¹⁵⁰Er in the g7/2–d5/2–d3/2–h11/2–s1/2 shell model with pairing and quadrupole forces

¹⁵⁰Er is modelled as 18 protons outside an inert ¹³²Sn core, in the finite basis of the orbits 0g7/2, 1d5/2, 1d3/2, 0h11/2 and 2s1/2 at ε = 0, 1, 2.4, 2.8 and 3 MeV. They interact only through pairing of time-reversed states, with G = 0.15 MeV (so that a J = 0 pair in one orbit gains (j + ½)G), and the force −0.015 MeV·(r₁r₂/b²)² P₂(cos θ₁₂) between distinct nucleons, for oscillator orbitals of length b. Bound the ground-state energy E, the lowest of 2.5×10⁷ levels.

Bounds are rounded outwards (lower ones down, upper ones up). Gaps come from the printed numbers, and each set of other percentages is rounded to sum to 100%, counting any unlisted rest.

Some diagonal elements of the interaction V, in MeV:
d5/2–d5/2, J = 0, 2, 4: −0.55, −0.01, 0.05
d5/2–d3/2, J = 1…4: −0.06, −0.01, 0.07, −0.01
d5/2–h11/2, J = 3…8: −0.10, −0.03, 0.04, 0.07, 0.04, −0.06
d3/2–d3/2, J = 0, 2: −0.39, 0.05
d3/2–h11/2, J = 4…7: −0.07, 0.04, 0.06, −0.04
h11/2–h11/2, J = 0, 2, 4, 6, 8, 10: −1.06, −0.12, −0.04, 0.04, 0.08, 0.01
Between J = 0 pairs in g7/2, d5/2, d3/2, h11/2, s1/2, V ≈ [−0.71, −0.53, −0.52, −0.73, −0.30; −0.53, −0.55, −0.40, −0.64, −0.41; −0.52, −0.40, −0.39, −0.52, −0.33; −0.73, −0.64, −0.52, −1.06, −0.37; −0.30, −0.41, −0.33, −0.37, −0.15].

Average over all determinants of (g7/2)⁸ (d5/2)⁶ (d3/2)⁴. Pair counts times means of the unrounded V are 28·(−0.0060) for g7/2–g7/2, 48·0.0013 for g7/2–d5/2, 32·0.0174 for g7/2–d3/2, 15·(−0.0093) for d5/2–d5/2, 24·0.0065 for d5/2–d3/2 and 6·(−0.0198) for d3/2–d3/2. With Σε = 15.6, this centroid gives E ≤ 15.95.

H is the sum over 153 pairs of V + (ε₁ + ε₂)/17, whose lowest eigenvalues are at least −2.424 (J = 0⁺), −0.090 (J = 2⁺), −0.069 (J = 0⁺), −0.059 (J = 1⁺), −0.055 (J = 2⁺), −0.035 (J = 4⁺) and −0.001 (J = 6⁺). So E ≥ 153·(−2.424) ≥ −370.88. By Yang's bound one pair state holds at most 18·16/(2·32) = 9/2 pairs, so filling the multiplets gives E ≥ (9/2)·(−2.424) + (45/2)·(−0.090) + (9/2)·(−0.069) + (27/2)·(−0.059) + (45/2)·(−0.055) + (81/2)·(−0.035) + 45·(−0.001) ≥ −16.74.

Minimizing ⟨H⟩ over two-body density matrices that obey necessary conditions gives a lower bound. Coupled to good angular momentum, the matrix has 160 entries. D, Q and G require ⟨O†O⟩ ≥ 0 for O = aa, a†a† and a†a, and T1 and T2 require ⟨O†O + OO†⟩ ≥ 0 for a†a†a† and a†a†a, in blocks labelled by the rank and parity of O. Where a row's optimum clearly violates a block not yet imposed, one is named.
conditions | blocks, largest size | E ≥ | gap | violated eigenvalue | time
D | 17, 9 | −370.73 | 12455% | G(1⁺): −10 | 40 ms
DQ | 34, 9 | −208.42 | 7185% | G(1⁺): −6.0 | 0.1 s
DG | 37, 14 | 11.63 | 40% | Q(0⁺): −0.50 | 0.1 s
DQG | 54, 14 | 12.23 | 21% | T2(11/2⁻): −0.12 | 0.2 s
+T1 | 81, 37 | 12.27 | 19% | T2(7/2⁻): −0.073 | 1 s
+T2 | 112, 118 | 12.68 | 6.2% | – | 16 s
From above, Hartree–Fock (0.2 s) gives 15.89 and seniority 0 (105 states, 0.1 s) gives 12.87. So 12.68 ≤ E ≤ 12.87 MeV, with the lower bound from the +T2 row, whose own certificate isn't printed. Gaps to that upper bound are shares of 3.08 MeV, the trial state's gain below the centroid, and include that state's own error.

In the trial state, the DQG certificate's squares make up its gap of 0.64 MeV (G 41%, D 36%, Q 23%). Of its 20 G blocks, these matter most. Listed, from unrounded values, are the lowest eigenvalue at the DQ optimum, the MeV lost if the block is dropped, its squares' value in the trial state, and the main transitions in its leading square.
block | eigenvalue | loss | value | transitions
(1⁺) | −6.00 | 0.74 | 0.003 | 46% g7/2→g7/2, 30% h11/2→h11/2, 12% d5/2→d5/2
(3⁺) | −6.00 | 0.69 | 0.01 | 40% g7/2→g7/2, 26% d3/2→g7/2, 11% d5/2→d5/2
(2⁺) | −6.00 | 0.23 | 0.12 | 66% d3/2→g7/2, 17% s1/2→d5/2, 5% h11/2→h11/2
(4⁻) | −5.87 | 0.12 | 0.01 | 46% h11/2→g7/2, 44% h11/2→d5/2, 4% h11/2→d3/2
(5⁻) | −5.87 | 0.078 | 0.03 | 56% h11/2→g7/2, 25% h11/2→d5/2, 7% h11/2→s1/2
(5⁺) | −5.74 | 0.060 | <0.001 | 41% g7/2→g7/2, 40% d5/2→g7/2, 12% g7/2→d5/2
(3⁻) | −5.30 | 0.051 | 0.003 | 51% h11/2→g7/2, 46% h11/2→d5/2
(4⁺) | −5.42 | 0.050 | 0.02 | 57% s1/2→g7/2, 19% d3/2→d5/2, 19% d3/2→g7/2

The orbits' occupations (uncertified), and the number of pairs in the fullest J = 0 state, with I the total spin:
optimum | g7/2 | d5/2 | d3/2 | h11/2 | s1/2 | pairs | ⟨I²⟩
DQ | 5.19 | 3.55 | 2.00 | 6.26 | 1.00 | 91.11 | −3349.0
DQG | 7.52 | 5.06 | 1.44 | 3.59 | 0.39 | 2.77 | 0.01
+T1 | 7.55 | 5.12 | 1.47 | 3.49 | 0.36 | 2.81 | 0.0
+T2 | 7.66 | 5.35 | 1.47 | 3.20 | 0.32 | 2.67 | 0.5
Hartree–Fock | 7.99 | 5.98 | 2.01 | 2.00 | 0.02 | 1.00 | 14.2
seniority 0 | 7.69 | 5.42 | 1.48 | 3.09 | 0.31 | 2.67 | 0

With ⟨H⟩ ≤ 12.87 added, the last rung proves that the lowest state has, on average, 7.25 to 7.92 nucleons in g7/2, 4.74 to 5.79 in d5/2, 0.75 to 2.23 in d3/2, 2.30 to 4.08 in h11/2 and 0.05 to 0.77 in s1/2. So d3/2 holds at least 1.77 fewer than the 4 of simple filling.